Error bounds on the spin population of C1 in the naphthalene radical anion

The naphthalene radical anion, C₁₀H₈⁻, has the SMILES c1ccc2ccccc2c1 when neutral, whose order numbers its heavy atoms. It is held planar, with these (y, z) in Å and their images under y → −y and z → −z: C1 (−0.70, −2.47), C3 (1.40, −1.25), C4 (0.73, 0). Hydrogens lie on the outer bisectors, with C–H = 1.09 Å. Ĥ is the Coulomb Hamiltonian of 9 of its 11 valence π electrons (60 electrons in all are frozen) in 9 orbitals: π₂² π₃² π₄² π₅² π₆¹ of Hartree–Fock (ROHF) in 6-31G, and the 4 virtual π combinations closest to the STO-3G space. Its rounded integrals define a finite-basis problem, not the continuum one. Energies are in mEh, with totals counted from E(ROHF) = −383.147 Eh. The spin-averaged Fock levels are π₂ −267, π₃ −201, π₄ −148 (18% each on C4 and C9), π₅ −101, π₆ 162, π₇ 397 (19% each on C4 and C9), π₈ 462, π₉ 539 and π₁₀ 679 (20% each on C4 and C9). Percentages are uncertified weights of orbitals on atoms and, below, of vectors in excitations i → a of the ROHF determinant (only the largest are listed).

ψ is the lowest of 2200 ²B₂g states (in D₂h), and A is the spin population of C1, n↑ − n↓ on that atom for the largest S_z, averaged over its D₂h images. Operators are projected on these states. Atomic orbitals are the valence STO-3G functions, projected on all valence π orbitals, inactive ones included, and Löwdin-orthogonalized. Enclose ⟨A⟩ in ψ from the means E, a and standard deviations σ, Δ of Ĥ, A in trial states φ: configuration interaction with at most a given number of unpaired electrons, the seniority. A sharp floor under the second level may be used. Bounds are rounded outwards. Widths are taken from the printed bounds; other table entries, intermediate steps and diagnostics use unrounded values.

As an exception, ratios quoted in the text come from the printed numbers. Bounds on sin θ are rounded up, and the worst-case cos θ down.

The one-electron matrix of n↑ has the rounded eigenvalues 0 (×5), 0.182, 0.25 (×3). Filling the unrounded ones from either end with 5 up spins and 4 down spins gives A₋ = −0.94 ≤ A ≤ A₊ = 0.94. The determinant's Δ² = 0.166² is 44% π₂ → π₆, 30% π₅ → π₉ and 12% π₃ → π₇, and its σ² = 247² is 7.0% π₃ π₄ → π₇ π₈, 6.6% π₂ π₄ → π₇ π₉ and 5.7% π₄ π₅ → π₆ π₇. The second ²B₂g level (58% π₂ → π₆), rounded down, is β = 189. A verified Cholesky factorization of Ĥ − β plus a rank-one term proves that only ψ lies below it (this step needs the whole matrix, and is not timed below).

Write ψ = φ cos θ + χ sin θ, with χ ⊥ φ. Any admixture of levels above β adds to the spread of φ's energy, so (Temple, Eckart) tan θ ≤ σ/(β − E), which for seniority 1 is 223.2/(189 + 17.1): at worst, sin θ = 0.7347 and cos θ = 0.6783. If B ⪰ 0 has mean b in φ, Cauchy–Schwarz gives ⟨B⟩ ≥ ⟨ψ|B|φ⟩²/b ≥ (b cos θ − Δ sin θ)²/b for a positive bracket (Weinhold). Here a = 0.067 and Δ = 0.1686. For B = A + 0.94 the bracket is 1.007×0.6783 − 0.1686×0.7347 = 0.559, so ⟨A⟩ ≥ −0.94 + 0.559²/1.007 ≈ −0.63. For B = 0.94 − A the bracket is 0.873×0.6783 − 0.1686×0.7347 = 0.468, so ⟨A⟩ ≤ 0.94 − 0.468²/0.873 ≈ 0.69.

The same steps for each trial state, with the milliseconds taken to find it, give:
φ | dimension | ms | E | σ | a | Δ | sin θ ≤ | lower | upper
ROHF | 1 | <0.1 | 0.0 | 247 | 0.067 | 0.166 | 0.795 | −0.72 | 0.76
seniority 1 | 140 | 1 | −17.1 | 223 | 0.067 | 0.169 | 0.735 | −0.63 | 0.69
seniority 3 | 1020 | 93 | −53.3 | 156 | 0.062 | 0.167 | 0.543 | −0.38 | 0.47
seniority 5 | 1920 | 530 | −76.1 | 41.8 | 0.060 | 0.168 | 0.156 | −0.02 | 0.14

Every interval contains the ROHF value, 0.067, so the direction of the correlation shift is not decided. The sign of ⟨A⟩ is left open. The width at seniority 5 is 21 times 0.00769, the distance from ROHF's 0.06719 to the uncertified true 0.05950.

Diagonalization (uncertified) gives E₀ = −77.23 and ⟨A⟩ = 0.0595, and locates the slack. For some of the trial states, the table compares the bound on sin θ that an exact E₀ would allow with the true value, and then shows what the error χ is made of and how much it changes ⟨A⟩:
φ | E − E₀ | Eckart's √((E − E₀)/(β − E₀)) | true sin θ | χ | unsigned cosine of χ and (A − a)φ | linear term, sin 2θ ⟨χ, Aφ⟩ | ⟨A⟩ − a
seniority 1 | 60 | 0.48 | 0.28 | 80% doubles | 0.094 | −0.0085 | −0.0075
seniority 3 | 24 | 0.30 | 0.16 | 91% doubles | 0.045 | −0.0024 | −0.0023
seniority 5 | 1.1 | 0.064 | 0.028 | 56% triples | 0.020 | −0.00018 | −0.00017

At seniority 3, the bound on sin θ is 3.4 times the truth: it allows for an error only 266 above E₀, while the root-mean-square excitation is 986. For seniority 3, (A − a)φ is 94% singles and χ mainly doubles, and taking the two as parallel overstates the linear term 22-fold.

With seniority 5's sin θ ≤ 0.156, the same quantity at some other places (* averaged over equivalent places) is bounded too:
place | range | ROHF | a | Δ | lower | upper
C3* | [−0.91, 0.91] | 0.18 | 0.21 | 0.175 | 0.12 | 0.28
C4* | [−0.83, 0.83] | 0 | −0.03 | 0.204 | −0.12 | 0.06